Rabi-coupled bosons on the rectangular lattice at filling 1/2

Each site of the infinite rectangular lattice holds any number of bosons a and b, with n = n_a + n_b. A site has 2 horizontal bonds and 2 vertical bonds.
H = −Σ_horizontal K_ij − ½ Σ_vertical K_ij + Σ u_i, with K_ij = a_i†a_j + b_i†b_j + h.c. and u = (3/2)n_a(n_a − 1) + (3/2)n_b(n_b − 1) − (2/3)(a†b + b†a).
Bound e, the lowest energy per site at mean density ⟨n⟩ = 1/2.

Bounds and percentage ranges are rounded outwards (lower ends down, upper ends up), and the tail's coefficients down. Gaps and other percentages come from the printed numbers.

Anderson's bound writes H as a sum of overlapping cluster Hamiltonians h, each at least its lowest level. A chemical potential handles the density: replacing u by v = u + 3.2n shifts e by 1.6. Each h conserves N = Σ n, so small N can be diagonalized (levels at or near the minimum are rounded down, to certified floors). For the tail of large N, h is bounded by a sum of one-site floors, since ±K_ij ≤ n_i + n_j, and minimizing over the composition, with a†b + b†a ≤ n, gives u ≥ ¾n² − (13/6)n.
A horizontal bond has h = −K₁₂ + (1/3)(v₁ + v₂). On |b, b⟩, |a, b⟩, |a, a⟩, |b², 0⟩, |ab, 0⟩, |a², 0⟩ (symmetrized) it is [32/15, −(2/9)√2, 0, −2, 0, 0; −(2/9)√2, 32/15, −(2/9)√2, 0, −2, 0; 0, −(2/9)√2, 32/15, 0, 0, −2; −2, 0, 0, 47/15, −(2/9)√2, 0; 0, −2, 0, −(2/9)√2, 32/15, −(2/9)√2; 0, 0, −2, 0, −(2/9)√2, 47/15]. For N = 0…4 the lowest levels are 0, −0.1556, −0.141, 0.099, 0.558. For whole n the floor is 0.25n² − (59/90)n ≥ 0.6n − 91/60 on each end, so h ≥ 0.6N − 91/30, which is at least −0.0334 from N = 5 on.
A vertical bond has 1/2 times the h of a horizontal bond.
So e ≥ −1.6 − 0.1556 − 0.0778 ≥ −1.834.

For the star of bonds around a site, let h be 0.55u + 1.66n at the centre, plus the mean of 0.29u + 1.05n − K over its 2 horizontal neighbours, plus the mean of 0.16u + 0.52n − 0.5K over its 2 vertical neighbours. For N = 0…6 the lowest levels are 0, −0.091, −0.1336, −0.1338, −0.095, −0.02, 0.092, and none is below 0.238 from there to N = 13. For whole n the floor is 0.4125n² − (619/600)n ≥ 0.26n − 14/15 on the centre, 0.10875n² − 0.28917n ≥ 0.26n − 0.66876 on each of 2 tips and 0.06n² − (49/300)n ≥ 0.26n − 11/15 on each of 2 tips, so h ≥ 0.26N − 3.73752, which is at least −0.0976 from N = 14 on. The stars add up to H with u replaced by u + 3.23n, so e ≥ −1.615 − 0.1338 ≥ −1.749.

Trial states bound e from above. The best Gutzwiller product of one-site states that was found has probabilities P(0), P(1), … ≈ 0.583, 0.342, 0.069, 0.006, <0.001, … with |⟨a⟩| = 0.49 and |⟨b⟩| = 0.49. From its unrounded amplitudes, on-site energy −0.23 and hopping −1.468 give e ≤ −1.698. Products of clusters of 2 sites, holding 1/2 of the horizontal bonds, give −1.701. Those of 3 sites, holding 2/3 of the horizontal bonds, give −1.702.

In the table, a cluster's bonds first have equal weights within a class, each with its share of its ends. Then each u, n and bond gets its own weight. The chemical potential is optimized for every entry. Sectors up to the listed N are certified one by one, on symmetric states, which hold the lowest level by Perron–Frobenius. Gaps from the reweighted bounds to −1.702 are relative to T = 1.47, the size of the hopping energy in the cluster product.
clusters | sites | N ≤ | states in the largest sector | e ≥ (equal) | e ≥ (reweighted) | gap | seconds
bonds | 2, 2 | 18 | 670 | −1.834 | −1.834 | 9.0% | 0.7
pairs of adjacent bonds of one class | 3, 3 | 8 | 671 | −1.776 | −1.776 | 5.0% | 0.4
4-rings | 4 | 10 | 4904 | −1.769 | −1.769 | 4.6% | 0.4
stars | 5 | 13 | 138644 | −1.750 | −1.749 | 3.2% | 26

Once averaged over the lattice's symmetries, a state has the same ⟨n⟩, ⟨u⟩ and ⟨K⟩ throughout each class, and reweighting exploits that. The optimum of the equally weighted stars has these uncertified averages:
part | averages | its best share of the class's u or K
α: 1 site of degree 4 | ⟨n⟩ = 0.51, ⟨u⟩ = −0.267 | 0.55
β: 2 sites of degree 1 | ⟨n⟩ = 0.50, ⟨u⟩ = −0.269 | 0.29
γ: 2 sites of degree 1 | ⟨n⟩ = 0.47, ⟨u⟩ = −0.254 | 0.16
2 horizontal bonds α–β | ⟨K⟩ = 1.00 | 1.00
2 vertical bonds α–γ | ⟨K⟩ = 0.96 | 1.00
After reweighting, ⟨u⟩ = −0.265 on sites, ⟨K⟩ = 0.99 on horizontal bonds and ⟨K⟩ = 0.98 on vertical bonds. Leaving the weights of n or of u unoptimized gives −1.749 or −1.749. With all weights free, also making equivalent sites agree on every P(n) up to n = 4 adds nothing visible. At the reweighted optimum (−1.749) the 5-site cluster has N = 2 and 3 with weights 0.50 and 0.50, and P(n) ≈ 0.561, 0.379, 0.058, 0.002, <0.001, … on a site of degree 4, against 0.580, 0.346, 0.068, 0.006, <0.001, … in the cluster product. Thus −1.749 ≤ e ≤ −1.702, and the Gutzwiller bound is too high by 0.27% to 3.5% of T.

With the hopping scaled by s, using reweighted 4-rings:
s | e ≥ | Gutzwiller e ≤
1/4 | −0.666 | −0.622
1/2 | −1.029 | −0.972
3/4 | −1.398 | −1.332
5/4 | −2.142 | −2.066
3/2 | −2.515 | −2.436
2 | −3.263 | −3.178
As e is concave in s, the true hopping energy at s = 1 is at least (−3.263 + 1.702)/1 = −1.561 and at most (−1.702 + 0.666)/0.75 < −1.381.